Three strictly correlated electrons in a dot of 12 squares

In the continuous plane, the density ρ is constant on unit squares, listed with their lowest corners: A (2,0) 0.1, B (1,1) 0.2, C (2,1) 0.2, D (0,2) 0.2, E (1,2) 0.3, F (2,2) 0.5, G (3,2) 0.2, H (4,2) 0.1, J (0,3) 0.6, K (1,3) 0.2, L (2,3) 0.2, M (0,4) 0.2. Pairs at distance d repel with w = 1/d. V is the least mean repulsion of any plan, a joint distribution of the 3 positions with density ρ.

Bounds on V are rounded outwards (lower ones down, upper ones up). Gaps come from the printed numbers.

With ∫rρ = (5.2, 8.3) and ∫r²ρ = 38.400, the mean d² of a pair is at most (38.400 − 95.93/3) ≈ 6.423, which would need a fixed centre of mass. As w is falling and convex in d², V ≥ 1.183.

A plan on cell centres becomes a continuous one, with the same distances, when all particles slide together across their cells. This one gives V ≤ 1.470:
probability | cells | d² | repulsion, rounded
0.1 | AFJ | 4, 13, 5 | 0.500 + 0.277 + 0.447 = 1.224
0.2 | BFJ | 2, 5, 5 | 0.707 + 0.447 + 0.447 = 1.601
0.2 | CJL | 8, 4, 4 | 0.354 + 0.500 + 0.500 = 1.354
0.2 | DFK | 4, 2, 2 | 0.500 + 0.707 + 0.707 = 1.914
0.2 | EGM | 4, 5, 13 | 0.500 + 0.447 + 0.277 = 1.224
0.1 | EHJ | 9, 2, 17 | 0.333 + 0.707 + 0.243 = 1.283

For a lower bound, take any plan and round each coordinate up or down at random, independently and without bias, to a mesh of spacing h. That adds a variance of h²/6 on average, so if w″ ≤ κ the repulsion rises by at most κh²/6 for each pair and axis, or κh² in all. Lowering 1/d to (3c² − d²)/(2c³) for d < c makes κ = 2/c³. Whatever the plan, each cell's weight goes equally to its corners, giving node occupations m. So for any potential u on the nodes, the rounded plan costs at least the mesh bound, Σmu + min(repulsion − Σu), minimized over all their configurations. For h = 1 and c = 2.3, with an optimal u rounded:
y = 0, x = 2, 3: m = 0.025, 0.025; u = 0.091, 0.035
y = 1, x = 1, 2, 3: m = 0.05, 0.125, 0.075; u = 0.26, 0.329, 0.236
y = 2, x = 0, 1, 2, 3, 4, 5: m = 0.05, 0.175, 0.3, 0.225, 0.075, 0.025; u = 0.289, 0.485, 0.534, 0.398, 0.161, 0
y = 3, x = 0, 1, 2, 3, 4, 5: m = 0.2, 0.325, 0.3, 0.225, 0.075, 0.025; u = 0.358, 0.552, 0.598, 0.427, 0.189, 0.025
y = 4, x = 0, 1, 2, 3: m = 0.2, 0.25, 0.1, 0.05; u = 0.259, 0.427, 0.427, 0.279
y = 5, x = 0, 1: m = 0.05, 0.05; u = 0.09, 0.196
Rounded down, Σmu is 1.2069 and the minimum is 0.0191, with particles at (1, 2), (3, 2) and (1, 4).

Finer meshes, with upper bounds from sliding plans across cells of side h (the best of which stands for V in gap/V), give
h | nodes | c | mesh bound | κh², rounded up | V ≥ | V ≤ | gap/V | time
1 | 23 | 2.3 | 1.226 | 0.165 | 1.061 | 1.470 | 30% | 0.03 s
1/2 | 69 | 2 | 1.303 | 0.063 | 1.240 | 1.375 | 10% | 0.1 s
1/3 | 139 | 1.9 | 1.323 | 0.033 | 1.290 | 1.360 | 5.2% | 0.5 s
1/4 | 233 | 1.9 | 1.325 | 0.019 | 1.306 | 1.355 | 3.6% | 2 s
1/6 | 493 | 1.8 | 1.3378 | 0.0096 | 1.3282 | 1.3517 | 1.7% | 17 s

Averages over the finest plan (uncertified):
one electron in | the others' centre | nearest neighbour
A, around (2.5, 0.5) | (1.4, 3.1) | 2.3
B, around (1.5, 1.5) | (1.8, 3.3) | 1.9
C, around (2.5, 1.5) | (1.2, 3.3) | 2.0
D, around (0.5, 2.5) | (2.1, 3.0) | 1.9
E, around (1.5, 2.5) | (1.9, 3.2) | 1.9
F, around (2.5, 2.5) | (1.3, 2.9) | 1.8
G, around (3.5, 2.5) | (1.0, 3.1) | 2.1
H, around (4.5, 2.5) | (1.4, 2.9) | 2.5
J, around (0.5, 3.5) | (2.5, 2.2) | 1.9
K, around (1.5, 3.5) | (1.7, 2.3) | 1.8
L, around (2.5, 3.5) | (1.3, 2.4) | 1.9
M, around (0.5, 4.5) | (2.0, 2.5) | 2.1